Bose–Hubbard model on the simple orthorhombic lattice at fixed chemical potential: moment bootstrap

Each site of the infinite simple orthorhombic lattice holds any number of bosons, n = b†b. A site has 2 a-axis bonds, 2 b-axis bonds and 2 c-axis bonds.
H = −Σ_a-axis (b_i†b_j + h.c.) − ½ Σ_b-axis (b_i†b_j + h.c.) − ½ Σ_c-axis (b_i†b_j + h.c.) + (5/2) Σ n_i(n_i − 1) + ½ Σ n_i.
Bound e, the lowest energy per site over all particle numbers.

Bounds and proved ranges are rounded outwards (lower ends down, upper ends up). Gaps come from the rounded bounds.

For a first lower bound, dropping (b_i − b_j)†(b_i − b_j) ≥ 0 from every bond leaves (5/2)n(n − 1) − (7/2)n on each site. For n = 0, 1, 2, … this convex function starts 0, −7/2, −2, 9/2, so e ≥ −7/2.

Trial states give the upper bounds −1.735 from a mean-field product with ⟨n⟩ = 0.93 and |⟨b⟩| = 0.91; −1.756 from a product of clusters of 4 sites.

The bootstrap works with the moments of a large periodic lattice's ground state, which stays a ground state when averaged over the space group, complex conjugation and the global phase. Let 1 be a neighbour of site 0 across an a-axis bond, 2 be a neighbour across a b-axis bond and 3 be a neighbour across a c-axis bond, and average over the choices. Then
e = ½⟨n⟩ + (5/2)⟨b†²b²⟩ − 2⟨b₀†b₁⟩ − ⟨b₀†b₂⟩ − ⟨b₀†b₃⟩.
Minimizing this under constraints that the ground state obeys gives a lower bound. For any operators O, the matrix ⟨O†O′⟩ is positive (positivity), and ⟨[H, O]⟩ = 0 (stationarity). As no O can lower the energy, the matrix G(O, O′) = ½⟨O†[H, O′] + O′†[H, O]⟩ is positive too (stability). For example,
G(b, b) = −½⟨n⟩ − 5⟨b†²b²⟩ + 2⟨b₀†b₁⟩ + ⟨b₀†b₂⟩ + ⟨b₀†b₃⟩
G(b†, b†) = 1/2 + (21/2)⟨n⟩ + 5⟨b†²b²⟩ − 2⟨b₀†b₁⟩ − ⟨b₀†b₂⟩ − ⟨b₀†b₃⟩
G(n, n) = 2⟨b₀†b₁⟩ + ⟨b₀†b₂⟩ + ⟨b₀†b₃⟩
G(b², b²) = −6⟨b†²b²⟩ − 10⟨b†³b³⟩ + 4⟨b₀†²b₀b₁⟩ + 2⟨b₀†²b₀b₂⟩ + 2⟨b₀†²b₀b₃⟩
G(b†b², b†b²) = −(11/2)⟨b†²b²⟩ − (31/2)⟨b†³b³⟩ − 5⟨b†⁴b⁴⟩ + 4⟨b₀†²b₀b₁⟩ + 2⟨b₀†²b₀b₂⟩ + 2⟨b₀†²b₀b₃⟩ + 2⟨b₀†³b₀²b₁⟩ + ⟨b₀†³b₀²b₂⟩ + ⟨b₀†³b₀²b₃⟩
G(b†², b†²) = 12 + 84⟨n⟩ + 66⟨b†²b²⟩ + 10⟨b†³b³⟩ − 8⟨b₀†b₁⟩ − 4⟨b₀†b₂⟩ − 4⟨b₀†b₃⟩ − 4⟨b₀†²b₀b₁⟩ − 2⟨b₀†²b₀b₂⟩ − 2⟨b₀†²b₀b₃⟩
G(b, b†b²) = −(11/2)⟨b†²b²⟩ − 5⟨b†³b³⟩ + 2⟨b₀†²b₀b₁⟩ + ⟨b₀†²b₀b₂⟩ + ⟨b₀†²b₀b₃⟩

The first rung is positivity for the operators 1, b₀², b₀³, and b, b† and n on site 0 and its 6 neighbours. Later rungs add stationarity and stability, which grow with the moments in use, and these groups of operators with their adjoints (not counting any that the first rung has):
hops (12 operators): b_i†b_j, n_j on bonds at site 0
far (36 operators): b within two steps
cubics (62 operators): b_i, n_i b_i, n_i b_j, b_i†b_j² on the hops' bonds
pairs (25 operators): b_i², b_i b_j there
quartics (37 operators): b_i†²b_i², b_i†²b_i b_j, n_i n_j there
integers: ⟨O†(n₀ − m)(n₀ − m − 1)O′⟩ is positive, for m = 0…3 and O of degree 2 or less
Each dual certificate is checked in interval arithmetic. Its residual is controlled by a priori bounds ⟨b†ᵏbᵏ⟩ ≤ 1.7, 1.4, 1.7, 2.2, … for k = 1, 2, …, which follow from G(bᵏ, bᵏ) ≥ 0.

Each row keeps the earlier constraints. Where there was a choice, the first column shows the gap that each candidate would leave, and the best was taken. Gaps to −1.756 are relative to the size of the best trial state's hopping energy, which is 3.37.
gap if added | added | moments | largest matrix | e ≥ | gap | seconds (other candidates excluded)
– | first rung | 21 | 8 | −3.601 | 55% | 0.02
– | stationarity and stability | 40 | 8 | −3.601 | 55% | 0.03
hops 11%, far 55%, cubics 11%, pairs 55%, quartics 45%, integers 52% | cubics | 196 | 38 | −2.126 | 11% | 0.1
hops 6.4%, far 9.9%, pairs 9.5%, quartics 7.2%, integers 7.7% | hops | 322 | 38 | −1.973 | 6.4% | 0.2
far 6.3%, pairs 6.1%, quartics 5.1%, integers 5.8% | quartics | 1618 | 57 | −1.929 | 5.1% | 5
far 3.8%, pairs 5.1%, integers 5.1% | far | 2277 | 57 | −1.885 | 3.8% | 11
pairs 3.8%, integers 3.8% | integers | 2277 | 57 | −1.883 | 3.8% | 11
– | pairs | 2277 | 57 | −1.881 | 3.7% | 15
The last rung has 199 stationarity equations. Its gap is 9.1% without stability, 5.8%* without quartics, 5.5% without hops, 5.5% without cubics, 5.1% without far, 3.8% without integers, 3.8% without stationarity and 3.8% without pairs. An asterisk means that the solver stalled short of the optimum, and the entry is the best that was certified with those constraints or some of them.

Some optimal moments of the first and last rungs follow. They are uncertified, and quantities at an optimum use their unrounded values. Extremizing a moment on the last rung, with the energy held below the best trial state's, proves a range for it. A dash marks a first-rung moment that isn't in e, or a range that wasn't calculated.
moment | first rung | last rung | proved range
⟨n⟩ | 1.20 | 0.95 | 0.86 to 1.04
⟨b†²b²⟩ | 0.24 | 0.43 | 0.33 to 0.52
⟨b₀†b₁⟩ | 1.20 | 0.87 | 0.75 to 0.93
⟨b₀†b₂⟩ | 1.200 | 0.852 | –
⟨b₀†b₃⟩ | 1.200 | 0.852 | –
⟨n₀n₁⟩ | – | 0.829 | –
⟨b†³b³⟩ | – | 0.105 | –
At the last optimum, G(b, b†b²)² ≤ G(b, b) G(b†b², b†b²) reads 0.640² ≤ 0.797 × 1.22. The bounds leave open whether the density is exactly 1. In all, −1.881 ≤ e ≤ −1.756. Fitted to the last rung's moments, the operator A ≈ b₀ + 0.61n₀b₀ − 0.34 Σ_a-axis b_j − 0.15 Σ_b-axis b_j − 0.15 Σ_c-axis b_j + 0.026n₀ Σ_a-axis b_j + 0.0058n₀ Σ_b-axis b_j + 0.0058n₀ Σ_c-axis b_j − 0.068 Σ_a-axis n_j b_j − 0.031 Σ_b-axis n_j b_j − 0.031 Σ_c-axis n_j b_j has ⟨A†A⟩ = 0.0022 before rounding, against 0.95 for its first term alone, so its square is a nearly tight constraint.

With stationarity, stability, cubics, hops and quartics added, at other chemical potentials:
coefficient of Σ n | e ≥ | trial state's e | ⟨n⟩
3 | −0.230 | −0.160 | 0.16 to 0.45
7/4 | −0.90 | −0.76 | 0.48 to 0.78
−3/4 | −3.31 | −3.10 | 1.06 to 1.34
−2 | −5.02 | −4.78 | 1.33 to 1.60